The transverse-field Ising model on an 11-site fragment of the square lattice, at Γ = 0.5

With Pauli matrices on 11 sites, H = C − Γ Σ Xᵢ and C = Σ J ZᵢZⱼ over 14 bonds:
J = 1 on 1–2, 1–5, 2–3, 2–6, 3–7, 4–5, 5–6, 5–9, 6–7, 6–10, 7–8, 7–11, 9–10, 10–11
Bound the lowest energy E₀.

Bounds are rounded outwards (lower ones down, upper ones up), and the values g(b) are rounded down before they are summed. Errors come from the printed bounds.

C is least, −14, in 2 configurations, such as {2,5,7,10} down. So −14 − 11×0.5 = −19.5 ≤ E₀ ≤ −14. Give each site half of its bonds' energy, of size at most ½Σ|J|. Xᵢ anticommutes with that, so E₀ ≥ −2×√(0.5² + 0.5²) − 4×√(0.5² + 1²) − 2×√(0.5² + 1.5²) − 3×√(0.5² + 2²) ≥ −15.234.

No off-diagonal element is positive, so E₀ ≥ min Hψ/ψ over configurations, for any ψ > 0 (Barta). Take ψ = r^(C/2) with r = 0.56. If flipping site i raises C by 2bᵢ, then Hψ/ψ = Σ g(bᵢ) with g(b) = −b/2 − 0.5×0.56ᵇ, which is at least −2.05 at b = 4, −1.588 at 3, −1.157 at 2, −0.78 at 1, −0.5 at 0, −0.393 at −1, −0.595 at −2, −1.348 at −3, −3.085 at −4. The worst configuration at each value of C:
C | configurations | down spins of the worst | Hψ/ψ
−14 | 2 | {2,5,7,10} | 3g(4) + 2g(3) + 4g(2) + 2g(1) ≥ −15.514
−12 | 4 | {2,4,5,7,10} | 2g(4) + 2g(3) + 5g(2) + g(1) + g(−1) ≥ −14.234
−10 | 10 | {1,3,4,6,8,9} | 2g(4) + g(3) + 4g(2) + 3g(1) + g(−2) ≥ −13.251
−8 | 48 | {2,5,7} | 2g(4) + g(3) + 3g(2) + 2g(1) + 2g(0) + g(−3) ≥ −13.067
−6 | 118 | {2,5,10} | g(4) + 2g(3) + 3g(2) + g(1) + 2g(0) + g(−1) + g(−4) ≥ −13.955
−4 | 220 | {2,4,5,10} | 2g(3) + 4g(2) + 2g(0) + 2g(−1) + g(−4) ≥ −12.675
−2 | 382 | {1,3,4,5,6,8,9} | g(3) + 3g(2) + 2g(1) + 2g(0) + g(−1) + g(−2) + g(−4) ≥ −11.692
0 | 480 | {2,5} | g(4) + g(3) + g(2) + g(1) + 3g(0) + g(−1) + g(−2) + g(−3) + g(−4) ≥ −12.496
2 | 382 | {2,10} | 2g(3) + 5g(0) + 2g(−1) + 2g(−4) ≥ −12.632
4 | 220 | {1,4,9} | 3g(2) + g(1) + 3g(−1) + 2g(−2) + 2g(−4) ≥ −12.79
6 | 118 | {5} | g(4) + g(1) + 2g(0) + g(−1) + 3g(−2) + 2g(−3) + g(−4) ≥ −11.789
8 | 48 | {2} | g(3) + 2g(0) + 2g(−1) + 3g(−2) + g(−3) + 2g(−4) ≥ −12.677
10 | 10 | {1} | g(2) + 3g(−1) + 4g(−2) + g(−3) + 2g(−4) ≥ −12.234
12 | 4 | {4} | g(1) + g(−1) + 5g(−2) + 2g(−3) + 2g(−4) ≥ −13.014
14 | 2 | {} | 2g(−1) + 4g(−2) + 2g(−3) + 3g(−4) ≥ −15.117
So Barta's bound is E₀ ≥ −15.514.

The eigenvector certifies −14.66611 ≤ E₀ ≤ −14.66610. It has mean X ≈ 0.24, and weight ≈ 0.82 on the 2 minima of C. Optimized Barta and Rayleigh bounds, with sizes counted after symmetry, and errors from that upper end relative to the 0.6661 that it gains below −14:
  log ψ ∝ C (1 parameter): −15.499 (125%) and −14.492 (26%)
  a weight per bond (5 parameters): −15.255 (88%) and −14.568 (15%)
  + ZᵢZⱼ at distance 2 (13 parameters, 0.2 s): −14.726 (9.0%) and −14.634 (4.8%)
  + all ZᵢZⱼ (20 parameters): −14.702 (5.4%) and −14.647 (2.9%)
  + any function of each bᵢ (25 parameters, 0.3 s): −14.6761 (1.5%) and −14.6615 (0.69%)
Minimizing ⟨H⟩ subject only to ⟨O†O⟩ ≥ 0 needs no enumeration. It gives −14.754 (13%; 65 moments) with O spanned by 1 and single Paulis, −14.754 (13%; 118 moments) with bond ZZ too and −14.6676 (0.23%; 608 moments, 0.6 s) with all bond strings.

The two simple lower bounds at other fields, each retuned:
Γ | anticommutation ≥ | r | Barta ≥ | E₀ ≤
0.25 | −14.33 | 0.46 | −14.53 | −14.16
1 | −18.21 | 0.677 | −18.44 | −16.58
3 | −36.26 | 0.8524 | −36.31 | −34.24
10 | −111.05 | 0.9514 | −111.06 | −110.35